Heat-bath dynamics of binary sequences without 1101 or 111

Each site of an infinite chain holds 0 or 1. There may be no string 1101 and no string 111. All allowed configurations have equal weight. At rate 1 each site is redrawn given all the others. Bound the generator's gap Δ in equilibrium.

All bounds are rounded outwards (lower ones down, upper ones up). The percentage width comes from the printed bounds, as does the percentage after “at least”, which is rounded down.

Minus the generator is H = Σhᵢ, with projectors hᵢ = 1 − (conditional average over site i). In each context, with a dot for that site, the odds of 0:1 are
1:1 in 000·000 000·001 000·010 000·011 000·100 001·000 001·001 010·000 010·001 010·010 010·011 010·100 100·000 100·001 100·010 100·011 and 3 more
Elsewhere its value is forced.
The moves connect all fillings of 3 or more sites, so only constants are invariant.

Path coupling gives Δ ≥ κ if a one-site difference between two copies always heals faster, by κ, than it spreads. It spreads to a neighbour at the difference of that neighbour's two flip rates. The worst contexts, one for each net rate:
context | healing rate | spreading rates at offsets −3,−2,−1,1,2,3 | net
000000·000000 | 1 | 0, 0, 0, 0, 0, 0 | 1
000000·001000 | 1 | 0, 0, 0, 1/2, 0, 0 | 1/2
000000·010000 | 1 | 0, 0, 1/2, 1/2, 0, 0 | 0
000000·100000 | 1 | 0, 0, 1/2, 0, 1/2, 1/2 | −1/2
000100·100000 | 1 | 0, 1/2, 1/2, 0, 1/2, 1/2 | −1
So it fails.

H² is H plus anticommutators, and only nearby ones can be negative. They obey {hᵢ,hⱼ} ≥ −c(hᵢ + hⱼ), with c the largest canonical correlation below 1 between the two sites, given the rest. The leading cases at each distance, one for each nonzero value:
context | joint weights | c²
000··010 | [[1,1], [1,0]] | 1²/(2·1·2·1) = 1/4
000·1·000 | [[1,1], [1,0]] | 1²/(2·1·2·1) = 1/4
000·10·000 | [[1,1], [1,0]] | 1²/(2·1·2·1) = 1/4
So c ≤ 1/2, 1/2 and 1/2 at distances 1, 2 and 3: H² ≥ (1 − 2Σc)H has coefficient −2 and fails.

The transfer matrix on 000, 001, 010, 011, 100, 101, 110 is [[1,1,0,0,0,0,0], [0,0,1,1,0,0,0], [0,0,0,0,1,1,0], [0,0,0,0,0,0,1], [1,1,0,0,0,0,0], [0,0,1,1,0,0,0], [0,0,0,0,1,0,0]]. From (x + 1)x³(x³ − 2x² + x − 1) = 0 its top eigenvalue is 1.755, with left vector (1, 1, 0.8439, 0.8439, 0.7549, 0.4809, 0.4809) and right (1, 0.7549, 1, 0.3247, 1, 0.7549, 0.5698). Unrounded, these give P(0000) = 0.134, P(0001) = 0.101, P(0010) = 0.134, P(0011) = 0.043, P(0100) = 0.113, P(0101) = 0.085, P(0110) = 0.064, P(1000) = 0.101, P(1001) = 0.076, P(1010) = 0.064, P(1011) = 0.021, P(1100) = 0.064.

Upper bounds. A test function Σₓe^(ikx)uₓ gives Δ ≤ f/S, its Dirichlet form over its variance, per site. Below, [w] is 1 where the string w occurs and 0 elsewhere. For u = [01] at k = π, f sums probability × rate × |change|² over one direction of each move that contributes: (1→0)1 0.064253 × 1/2 × 4; 0(1→0)0 0.19787 × 1/2 × 1. S is the Fourier sum of the covariances at all distances, and both come from unrounded values. The best few distinct bounds from each length of string, with k the best multiple of π/2 or π/3 for each u:
u | mean | covariance at distance 0, 1, … | k | S | f | Δ ≤
[0] | 0.674 | 0.220, −0.0423, −0.0214 | π | 0.3106 | 0.1632 | 0.526
[01] | 0.262 | 0.193, −0.0687, 0.0164 | π | 0.4600 | 0.2274 | 0.495
[10] | 0.262 | 0.193, −0.0687, −0.00446 | 2π/3 | 0.2830 | 0.1953 | 0.691
[010] | 0.198 | 0.159, −0.0392, 0.0251 | π | 0.3106 | 0.1632 | 0.526
[101] | 0.0851 | 0.0779, −0.00724, 0.0204 | π | 0.1613 | 0.1128 | 0.700
[0101] | 0.0851 | 0.0779, −0.00724, 0.0204, −0.00724 | π | 0.1613 | 0.1128 | 0.700
Optimizing u on 4, 5, 6, 7, 9 sites (5, 9, 16, 28, 86 parameters, 0.07 s) gives Δ ≤ 0.472, 0.465, 0.4639, 0.4620, 0.4619 at k = π.

Lower bounds. Let εₘ be the least nonzero level of m consecutive terms with the worst fixed boundary. Terms more than 3 apart commute, so their products are ≥ 0, and ‖h‖ ≤ 1. Squaring the block and adding its translates, as Knabe did, then gives Δ ≥ (mεₘ − 3²)/(m − 3), which no length below makes positive. A semidefinite program also finds a γ for which H² − γH splits into positive m-term pieces and positive distant products, so Δ ≥ γ.
m | largest matrix | εₘ ≥ | that boundary | unknowns in the program | γ | seconds
4 | 12 | 0.3765 | 001…010 | 380 | 0.308 | 0.3
5 | 21 | 0.3765 | 001…101 | 1297 | 0.439 | 1
6 | 37 | 0.4028 | 001…010 | 4220 | 0.4543 | 13
7 | 65 | 0.4028 | 001…101 | – | not run | 0.04
8 | 114 | 0.4126 | 001…010 | – | not run | 0.1
9 | 200 | 0.4103 | 001…100 | – | not run | 0.5

So 0.4543 ≤ Δ ≤ 0.4619, a width of 1.6% of the upper bound. The level ε₉ ≤ 0.4104, with 19, 4, 17, 8, 2, 1, 13, 26, 10% of its energy on successive terms (averaged over its degenerate states), lies at least 9.6% below Δ: the ends put it inside the bulk gap.